Handy–Bessis bounds for the potential 0.5/r + 0.5r + r² (three dimensions, ℓ = 1)

A particle in three dimensions has H = p² + V(r), with V = 0.5/r + 0.5r + r² and ħ = 2m = 1. Its angular momentum is ℓ = 1. Bound the lowest level of this sector, E₀.

Bounds, including derived ones, are rounded outwards (lower ones down, upper ones up). Widths come from the printed numbers.

The reduced radial function u obeys −u″ + Uu = Eu, with U = 2r⁻² + 0.5r⁻¹ + 0.5r + r², and vanishes at the origin like r². The lowest state has no node, so μₜ = ∫rᵗ Gu dr, with G = r², are the moments of a positive measure. For a test function Gh, (H − E)Gh = GR with
  R = −h″ − 4r⁻¹h′ + (r² + 0.5r + 0.5r⁻¹ − E)h.
At E = E₀, ∫GRu dr = 0. Taking h = rᵗ gives
  μₜ₊₂ + 0.5μₜ₊₁ − Eμₜ + 0.5μₜ₋₁ − t(t + 3)μₜ₋₂ = 0
With μ₀ = 1, in terms of E, μ₁ and μ₋₁,
  μ₂ = E − 0.5μ₁ − 0.5μ₋₁
  μ₃ = −0.5 − 0.5E + 0.25μ₁ + Eμ₁ + 4.25μ₋₁
  μ₄ = 10.25 + 0.25E + E² − 0.625μ₁ − Eμ₁ − 2.125μ₋₁ − 0.5Eμ₋₁
  μ₅ = (−82 − 18E − 16E² + 297μ₁ + 12Eμ₁ + 16E²μ₁ + 21μ₋₁ + 72Eμ₋₁)/16

Their Hankel matrix must be positive, also when weighted by r⁻¹. For instance,
  μ₂ − μ₁² = E − 0.5μ₁ − 0.5μ₋₁ − μ₁² ≥ 0
  μ₁μ₃ − μ₂² = −E² − 0.5μ₁ + 0.5Eμ₁ + Eμ₋₁ + Eμ₁² + 3.75μ₁μ₋₁ − 0.25μ₋₁² ≥ 0
Where that fails, some h has R > 0, which the integral above forbids at E₀. At E = 5,
  h = r² − 6r + 9.5
  h′ = 2r − 6
  h″ = 2
  R = r⁴ − 5.5r³ + 1.5r² + 35.25r − 60.5 + 28.75r⁻¹
R is positive for r > 0, with minimum 0.37 at r ≈ 1.09. As h > 0 too, the local energy E + R/h exceeds E, and E₀ > 5 (Barta).
At E = 8.5,
  h = r⁴ − 9r³ + 25r² − 13r − 22.6
  h′ = 4r³ − 27r² + 50r − 13
  h″ = 12r² − 54r + 50
  R = r⁶ − 8.5r⁵ + 12r⁴ + 76.5r³ − 274.1r² + 273.7r − 64.4 + 40.7r⁻¹
R is positive for r > 0, with minimum 0.35 at r ≈ 2.30. Here h changes sign at r ≈ 2.58. Kept only where h < 0, so that hR < 0, the test function is a trial state of energy below E, so E₀ < 8.5.
The table has the best bounds found as more moments are used, each with an exactly checked h. Diagonalization guides the search for E. The interval's width is relative to the first excitation energy in this sector, E₁ − E₀ ≈ 4.19.

moments up to | matrix size | E₀ | width | seconds
r² | 2 | ≥ 1.4 | — | 0.02
r⁴ | 3 | ≥ 5.2 | — | 0.03
r⁶ | 4 | [5.64, 7.8] | 0.52 | 0.04
r⁸ | 5 | [5.94, 6.20] | 0.062 | 0.04
r¹⁰ | 6 | [6.106, 6.20] | 0.022 | 0.05
r¹² | 7 | [6.117, 6.134] | 0.0041 | 0.07
r¹⁴ | 8 | [6.1232, 6.1254] | 5.3×10⁻⁴ | 0.07
r¹⁶ | 9 | [6.12468, 6.12523] | 1.3×10⁻⁴ | 0.1
r²⁰ | 11 | [6.124780, 6.1247897] | 2.3×10⁻⁶ | 0.1
r²⁴ | 13 | [6.12478671, 6.12478708] | 8.8×10⁻⁸ | 0.2

With moments up to r⁸: without the matrix weighted by r⁻¹, only E₀ ≥ 2.3 is found. Any positive factor may multiply both the measure and the test function, which changes the recursion. With moments up to r⁸, and factors scaled to the diagonalized state's size:

factor | E₀ | width
exp(−0.7r) | [6.092, 6.29] | 0.047
exp(−2r) | [6.083, 6.147] | 0.015
exp(−4r) | [6.03, 6.158] | 0.031
exp(−0.2r²) | [6.112, 6.154] | 0.010
exp(−0.5r²) | [6.1247826, 6.124831] | 1.2×10⁻⁵
exp(−1.3r²) | ≤ 6.39 | —

With the factor exp(−0.5r²),
  R = −h″ + (2r − 4r⁻¹)h′ + (0.5r + 5 + 0.5r⁻¹ − E)h
  0.5μₜ₊₁ + [(2t + 5) − E]μₜ + 0.5μₜ₋₁ − t(t + 3)μₜ₋₂ = 0
At E = 6.12,
  h = r³ − 8r² + 10.5r + 120
  h′ = 3r² − 16r + 10.5
  h″ = 6r − 16
  R = 0.5r⁴ + 0.88r³ − 17.29r² + 47.24r − 49.15 + 18r⁻¹
R is positive for r > 0, with minimum 0.16 at r ≈ 1.07. Also h > 0, so E₀ > 6.12.
At E = 6.2,
  h = r³ + 1000r² − 2000r − 15000
  h′ = 3r² + 2000r − 2000
  h″ = 6r + 2000
  R = 0.5r⁴ + 504.8r³ + 1800.5r² − 8618r + 7000 + 500r⁻¹
R is positive for r > 0, with minimum 160 at r ≈ 1.50. Here h changes sign at r ≈ 4.98, so E₀ < 6.2.

moments up to | E₀ with this factor | width | seconds
r² | ≥ 5.99 | — | 0.03
r⁴ | [6.1216, 6.19] | 0.016 | 0.03
r⁶ | [6.12469, 6.1262] | 3.6×10⁻⁴ | 0.04
r⁸ | [6.1247826, 6.124831] | 1.2×10⁻⁵ | 0.04
r¹⁰ | [6.12478670, 6.1247889] | 5.3×10⁻⁷ | 0.05
r¹² | [6.12478691, 6.12478703] | 2.9×10⁻⁸ | 0.07

Perturbation theory about the Coulomb potential −8/r, whose lowest state is r² exp(−2r), multiplies that state by 1 + h₁ + h₂ + …, with
  h₁ = (51r − 6r² − 2r³)/24
  h₂ = (45225r² − 12540r³ − 2820r⁴ + 552r⁵ + 80r⁶)/23040
Its partial sums, of the terms as rounded, compare with the best bounds on E₀ as follows.

order | energy term | sum | (sum − nearer bound)/(E₁ − E₀)
0 and 1 | 7 | 7.000 | 0.21
2 | −401/256 ≈ −1.566 | 5.434 | −0.16
3 | 9815/8192 ≈ 1.198 | 6.632 | 0.12
4 | ≈ −1.248 | 5.384 | −0.18
5 | ≈ 5.326 | 10.710 | 1.1
6 | ≈ −46.517 | −35.807 | −10

Let E* be the lowest level for ℓ = 2. With test functions r³ exp(−0.5r²) h,
  R = −h″ + (2r − 6r⁻¹)h′ + (0.5r + 7 + 0.5r⁻¹ − E)h
  0.5μₜ₊₁ + [(2t + 7) − E]μₜ + 0.5μₜ₋₁ − t(t + 5)μₜ₋₂ = 0
  μ₋₁ = −14 + 2E − μ₁
  μ₂ = −169 + 24E − 30μ₁ + 2Eμ₁
  μ₃ = 3746 − 866E + 48E² + 659μ₁ − 104Eμ₁ + 4E²μ₁
At E = 8.195,
  h = r³ − 9r² + 8.4r + 190
  h′ = 3r² − 18r + 8.4
  h″ = 6r − 18
  R = 0.5r⁴ + 0.305r³ − 20.545r² + 73.262r − 96.85 + 44.6r⁻¹
R is positive for r > 0, with minimum 0.025 at r ≈ 2.44. Also h > 0, so E* > 8.195.
At E = 8.27,
  h = r³ + 1000r² − 2000r − 20000
  h′ = 3r² + 2000r − 2000
  h″ = 6r + 2000
  R = 0.5r⁴ + 504.73r³ + 1730.5r² − 10984r + 10400 + 2000r⁻¹
R is positive for r > 0, with minimum 280 at r ≈ 1.85. Here h changes sign at r ≈ 5.56, so E* < 8.27.
Moments up to r¹² put E* in [8.19737841, 8.19737845], and E* − E₀ in [2.07259138, 2.07259154].